Completing the square for a linear rotor in an axial field

(a) A linear rotor has H = L² + V with V = −2 cos θ − 10 cos²θ, in units of its rotational constant. E₀ is its lowest energy. Bound E₀ from below by factorizing H, and from above by a trial state.
(b) As in (a), with V = −2 cos θ − 16 cos²θ.

Bounds are rounded outwards (lower ones down, upper ones up). Gaps, and the percentages by which bounds miss, come from the rounded numbers as printed.

(a) The ground state has no node, so work among functions of θ alone. Here ∇²ψ = ψ″ + ψ′ cot θ, with weight sin θ. With c = cos θ ∈ [−1, 1], V = −10c² − 2c.

For real W(θ), integrating ‖ψ′ + Wψ‖² by parts gives H = A†A + U, with A = d/dθ + W and U = V + div W − W², where div W = W′ + W cot θ. As A†A ≥ 0, E₀ ≥ inf U, and a number lies under U if the difference can be written with no negative term.

With W = ac sin θ, U = a²c⁴ + (−a² + 3a − 10)c² − 2c − a, and inf U is largest near a = 2.71. For W = 3c sin θ,
  div W = 9c² − 3 and W² = 9c² − 9c⁴
  U = 9c⁴ − 10c² − 2c − 3
  U + 22/3 = 9c⁴ − 10c² − 2c + 13/3 = 9(c² − 5/8)² + (5/4)(c − 4/5)² + 17/960 ≥ 0
so E₀ ≥ −22/3 > −7.34.

With W = (bc + a) sin θ, U = b²c⁴ + 2abc³ + (a² − b² + 3b − 10)c² + (−2ab + 2a − 2)c − a² − b, and inf U is largest near a = 1.11 and b = 1.68. For W = (9c/5 + 1) sin θ,
  div W = 27c²/5 + 2c − 9/5 and W² = −81c⁴/25 − 18c³/5 + 56c²/25 + 18c/5 + 1
  U = 81c⁴/25 + 18c³/5 − 171c²/25 − 18c/5 − 14/5
  U + 83/12 = (c − 5/6)²[(c + 1)(81c/25 + 144/25) + 3/20] + 1/80 ≥ 0
so E₀ ≥ −83/12 > −6.92.

With W = (kc² + bc + a) sin θ, U = k²c⁶ + 2bkc⁵ + (2ak + b² − k²)c⁴ + (2ab − 2bk + 4k)c³ + (a² − 2ak − b² + 3b − 10)c² + (−2ab + 2a − 2k − 2)c − a² − b, and inf U is largest near a = 1.82, b = 1.76 and k = −0.823. For W = (−21c²/25 + 44c/25 + 46/25) sin θ,
  div W = −84c³/25 + 132c²/25 + 134c/25 − 44/25 and W² = −441c⁶/625 + 1848c⁵/625 + 437c⁴/625 − 5896c³/625 − 2112c²/625 + 4048c/625 + 2116/625
  U = 441c⁶/625 − 1848c⁵/625 − 437c⁴/625 + 3796c³/625 − 838c²/625 − 1948c/625 − 3216/625
  U + 292/45 = (c − 2/3)²[(c + 1)[(1 − c)[(c + 1)(1701/625 − 441c/625) + 171/625] + 12/625] + 2/625] + (4/1875)(c + 1) ≥ 0
so E₀ ≥ −292/45 > −6.49.

Upper bound. The mean energy of any trial state is at least E₀. Take ψ = 1 + 2c, so that ψ′ = −2 sin θ. Averaging over the normalized measure, ⟨cⁿ⁺²⟩/⟨cⁿ⟩ = (n + 1)/(n + 3) and odd moments vanish, so ⟨c²⟩ = 1/3 and ⟨c⁴⟩ = 1/5. Then
  norm = ⟨4c² + 4c + 1⟩ = 4/3 + 1 = 7/3
  kinetic = ⟨−4c² + 4⟩ = −4/3 + 4 = 8/3
  potential = ⟨−40c⁴ − 48c³ − 18c² − 2c⟩ = −8 − 6 = −14
and E₀ ≤ (8/3 − 14)/(7/3) = −34/7 < −4.85.

A more flexible state does better. Take ψ = 1 + 4c + 5c², so that ψ′ = (−10c − 4) sin θ. With ⟨c⁶⟩ = 1/7 as well,
  norm = ⟨25c⁴ + 40c³ + 26c² + 8c + 1⟩ = 5 + 26/3 + 1 = 44/3
  kinetic = ⟨−100c⁴ − 80c³ + 84c² + 80c + 16⟩ = −20 + 28 + 16 = 24
  potential = ⟨−250c⁶ − 450c⁵ − 340c⁴ − 132c³ − 26c² − 2c⟩ = −250/7 − 68 − 26/3 = −2360/21
and E₀ ≤ (24 − 2360/21)/(44/3) = −464/77 < −6.02.

So −6.49 ≤ E₀ ≤ −6.02, a gap of 8.4% of the zero-point energy (5.58). Numerically (uncertified) E₀ ≈ −6.416. On the same scale the lower bounds −7.34, −6.92 and −6.49 miss it by 17%, 9.0% and 1.3%, and the upper bounds −4.85 and −6.02 by 28% and 7.1%. In the numerical state, and for the last W, ⟨A†A⟩ makes up 8% of E₀ + 292/45 and ⟨U + 292/45⟩ the other 92%.

(b) With c = cos θ ∈ [−1, 1], V = −16c² − 2c.

With W = ac sin θ, U = a²c⁴ + (−a² + 3a − 16)c² − 2c − a, and inf U is largest near a = 3.54. For W = (10c/3) sin θ,
  div W = 10c² − 10/3 and W² = 100c²/9 − 100c⁴/9
  U = 100c⁴/9 − 154c²/9 − 2c − 10/3
  U + 47/4 = 100c⁴/9 − 154c²/9 − 2c + 101/12 = (c − 9/10)²[(100/9)(c + 9/10)² + 8/9] + (61/150 − 2c/5) ≥ 0
so E₀ ≥ −47/4 = −11.75.

Upper bound. Take ψ = 1 + 4c, so that ψ′ = −4 sin θ. Averaging over the normalized measure, ⟨cⁿ⁺²⟩/⟨cⁿ⟩ = (n + 1)/(n + 3) and odd moments vanish, so ⟨c²⟩ = 1/3 and ⟨c⁴⟩ = 1/5. Then
  norm = ⟨16c² + 8c + 1⟩ = 16/3 + 1 = 19/3
  kinetic = ⟨−16c² + 16⟩ = −16/3 + 16 = 32/3
  potential = ⟨−256c⁴ − 160c³ − 32c² − 2c⟩ = −256/5 − 32/3 = −928/15
and E₀ ≤ (32/3 − 928/15)/(19/3) = −768/95 < −8.08.

A more flexible state does better. Take ψ = 1 + 8c + 14c², so that ψ′ = (−28c − 8) sin θ. With ⟨c⁶⟩ = 1/7 as well,
  norm = ⟨196c⁴ + 224c³ + 92c² + 16c + 1⟩ = 196/5 + 92/3 + 1 = 1063/15
  kinetic = ⟨−784c⁴ − 448c³ + 720c² + 448c + 64⟩ = −784/5 + 240 + 64 = 736/5
  potential = ⟨−3136c⁶ − 3976c⁵ − 1920c⁴ − 440c³ − 48c² − 2c⟩ = −448 − 384 − 16 = −848
and E₀ ≤ (736/5 − 848)/(1063/15) = −10512/1063 < −9.88.

So −11.75 ≤ E₀ ≤ −9.88, a gap of 26% of the zero-point energy (7.20). Numerically (uncertified) E₀ ≈ −10.798. On the same scale the lower bound misses it by 13%, and the upper bounds −8.08 and −9.88 by 38% and 13%. In the numerical state, ⟨A†A⟩ makes up 37% of E₀ + 47/4 and ⟨U + 47/4⟩ the other 63%.